Josephson array at offset charge 1/2 on the plaquette square lattice: moment bootstrap

On the infinite plaquette square lattice (disjoint 2×2 plaquettes, joined by link bonds), each site has a phase θ and an integer charge n = −i∂/∂θ. A site has 2 plaquette bonds and 2 link bonds. With ν = n − 1/2 and θ_ij = θ_i − θ_j,
H = ½ Σ ν_i² − ½ Σ_plaquette cos θ_ij − 0.05 Σ_link cos θ_ij.
Bound the ground-state energy per site, e.

Bounds and proved ranges are rounded outwards (lower ends down, upper ends up). Gaps come from the rounded bounds.

A first lower bound is an uncertainty relation. Let C + iS = ½ Σ_plaquette exp i(θ − θ_j) + 0.05 Σ_link exp i(θ − θ_j) around a site, so that C² + S² ≤ 1.21. For A = ν − i(1/2)S, A†A ≥ 0 reads ν² ≥ ½C − ¼S². A site's energy is at least ½ν² − ½C ≥ (1/8)C² − ¼C − 0.15125, so e ≥ −0.27625. Using instead ν² ≥ 1/4 and C ≤ 1.1 gives −0.425.

Trial states give the upper bounds −0.0904 from a mean-field product with ⟨n⟩ = 0.50 and |⟨exp iθ⟩| = 0.71; −0.1235 from a product of clusters of 4 sites.

The bootstrap works with the moments of a large periodic lattice's ground state, which stays a ground state when averaged over the space group, complex conjugation, the global phase and (θ, ν) → (−θ, −ν). Let 1 be a neighbour of site 0 across a plaquette bond and 2 be a neighbour across a link bond, with a prime for another such neighbour, and average over the choices. Products are Weyl-ordered. Then
e = ½⟨ν²⟩ − ½⟨cos(θ₀ − θ₁)⟩ − 0.05⟨cos(θ₀ − θ₂)⟩.
Minimizing this under constraints that the ground state obeys gives a lower bound. For any operators O, the matrix ⟨O†O′⟩ is positive (positivity), and ⟨[H, O]⟩ = 0 (stationarity). As no O can lower the energy, the matrix G(O, O′) = ½⟨O†[H, O′] + O′†[H, O]⟩ is positive too (stability). For example,
⟨[H, ν₀ exp i(θ₀ − θ₁)]⟩ = −1/4 − ¼⟨cos(θ₁ − θ₁′)⟩ − 0.05⟨cos(θ₁ − θ₂)⟩ − ⟨ν₀ν₁ cos(θ₀ − θ₁)⟩ + ⟨ν₀² cos(θ₀ − θ₁)⟩ + ¼⟨cos(2θ₀ − 2θ₁)⟩ + ¼⟨cos(2θ₀ − θ₁ − θ₁′)⟩ + 0.05⟨cos(2θ₀ − θ₁ − θ₂)⟩ = 0
⟨[H, ν₀ exp i(θ₀ − θ₂)]⟩ = −0.025 − ½⟨cos(θ₁ − θ₂)⟩ − 0.025⟨cos(θ₂ − θ₂′)⟩ − ⟨ν₀ν₂ cos(θ₀ − θ₂)⟩ + ⟨ν₀² cos(θ₀ − θ₂)⟩ + 0.025⟨cos(2θ₀ − 2θ₂)⟩ + ½⟨cos(2θ₀ − θ₁ − θ₂)⟩ + 0.025⟨cos(2θ₀ − θ₂ − θ₂′)⟩ = 0
G(ν, ν) = ½⟨cos(θ₀ − θ₁)⟩ + 0.05⟨cos(θ₀ − θ₂)⟩
G(exp(iθ), exp(iθ)) = 1/2
G(ν exp(iθ), ν exp(iθ)) = 1/8 + (3/2)⟨ν²⟩ + ½⟨cos(θ₀ − θ₁)⟩ + 0.05⟨cos(θ₀ − θ₂)⟩
G(exp(iθ), ν exp(iθ)) = 1/4 + ⟨ν²⟩

The first rung is positivity for the operators 1, ν₀, and ν_j and exp ±iθ_0j for the 4 neighbours j of site 0. Later rungs add stationarity and stability, which grow with the moments in use, and these groups of operators (not counting any that the first rung has):
phases (25 operators): exp iθ within three steps
far (32 operators): ν and exp iθ_ij on bonds with an end within one step
two-step (28 operators): exp iθ_ik for two-step paths ijk that contain site 0
doubles (44 operators): exp 2iθ_ij on bonds at site 0, and exp ±i(θ_ji + θ_jk) for paths ijk that contain site 0
kicks (26 operators): exp iθ_i times 1, ν_i, ν_j or exp iθ_ij on the same bonds
currents (16 operators): ν_i exp ±iθ_ij there
integers: ⟨O†N(N − 1)O′⟩ is positive for phase factors O, as N = n₀ or n₀ + n_j is a whole number
Each dual certificate is checked in interval arithmetic. Its residual is controlled by a priori bounds from ⟨ν²⟩ ≤ 1.4, which holds because e is at most the energy of n = 0.

Each row keeps the earlier constraints. Where there was a choice, the first column shows the gap that each candidate would leave, and the best was taken. Gaps to −0.1235 are relative to the best trial state's gain over the state n = 0, which is 1/8 + 0.1235 = 0.2485.
gap if added | added | moments | largest matrix | e ≥ | gap | seconds (other candidates excluded)
– | first rung | 19 | 14 | −0.2257 | 41% | 0.02
phases 41%, far 37%, two-step 32%, doubles 25%, kicks 22%, currents 22%, integers 40%, stationarity 41%, stability 41% | kicks | 67 | 26 | −0.1785 | 22% | 0.02
phases 19%, far 21%, two-step 21%, doubles 22%, currents 22%, integers 21%, stationarity 21%, stability 21% | phases | 142 | 46 | −0.1706 | 19% | 0.06
far 19%, two-step 19%, doubles 19%, currents 19%, integers 17%, stationarity 19%, stability 19% | integers | 209 | 46 | −0.1662 | 17% | 0.08
far 17%, two-step 17%, doubles 17%, currents 11%, stationarity 14%, stability 14% | currents | 213 | 46 | −0.1515 | 11% | 0.1
far 11%, two-step 10%, doubles 11%, stationarity 11%, stability 11% | two-step | 478 | 58 | −0.1487 | 10% | 0.2
far 9.4%, doubles 9.4%, stationarity 9.8%, stability 10% | doubles | 782 | 102 | −0.1468 | 9.4% | 0.7
far 8.9%, stationarity 8.9%, stability 9.0% | far | 1061 | 134 | −0.1455 | 8.9% | 1
stationarity 8.3%, stability 8.3% | stability | 1684 | 134 | −0.1441 | 8.3% | 8
– | stationarity | 1684 | 134 | −0.1435 | 8.0% | 9
The last rung has 161 stationarity equations. Its gap is 12% without integers, 11% without currents, 8.9% without two-step, 8.8% without doubles, 8.7% without far, 8.3% without stability, 8.3% without stationarity and still 8.0% without kicks or without phases.

Some optimal moments of the first and last rungs follow. They are uncertified, and quantities at an optimum use their unrounded values. Extremizing a moment on the last rung, with the energy held below the best trial state's, proves a range for it. A dash marks a first-rung moment that isn't in e, or a range that wasn't calculated.
moment | first rung | last rung | proved range
⟨ν²⟩ | 0.21 | 0.35 | 0.31 to 0.44
⟨cos(θ₀ − θ₁)⟩ | 0.61 | 0.60 | 0.52 to 0.64
⟨cos(θ₀ − θ₂)⟩ | 0.50 | 0.43 | 0.001 to 0.57
⟨ν₀ν₁⟩ | – | −0.122 | –
⟨cos(2θ₀ − 2θ₁)⟩ | – | 0.123 | –
At the last optimum, G(exp(iθ), ν exp(iθ))² ≤ G(exp(iθ), exp(iθ)) G(ν exp(iθ), ν exp(iθ)) reads 0.602² ≤ 0.500 × 0.973. In all, −0.1435 ≤ e ≤ −0.1235. Fitted to the last rung's moments, the operator A ≈ ν₀ − 0.48i Σ_plaquette sin θ_0j − 0.14i Σ_link sin θ_0j + 0.076i Σ_plaquette sin 2θ_0j + 0.028i Σ_link sin 2θ_0j has ⟨A†A⟩ = 0.028 before rounding, against 0.35 for its first term alone, so its square is a nearly tight constraint.

With kicks, phases, integers, currents and two-step added, at other Josephson couplings:
factor | e ≥ | trial state's e | ⟨ν²⟩
1/4 | 0.0690 | 0.0758 | 0.249 to 0.295
1/2 | 0.003 | 0.018 | 0.25 to 0.37
2 | −0.505 | −0.476 | 0.35 to 0.74
4 | −1.323 | −1.284 | 0.55 to 1.11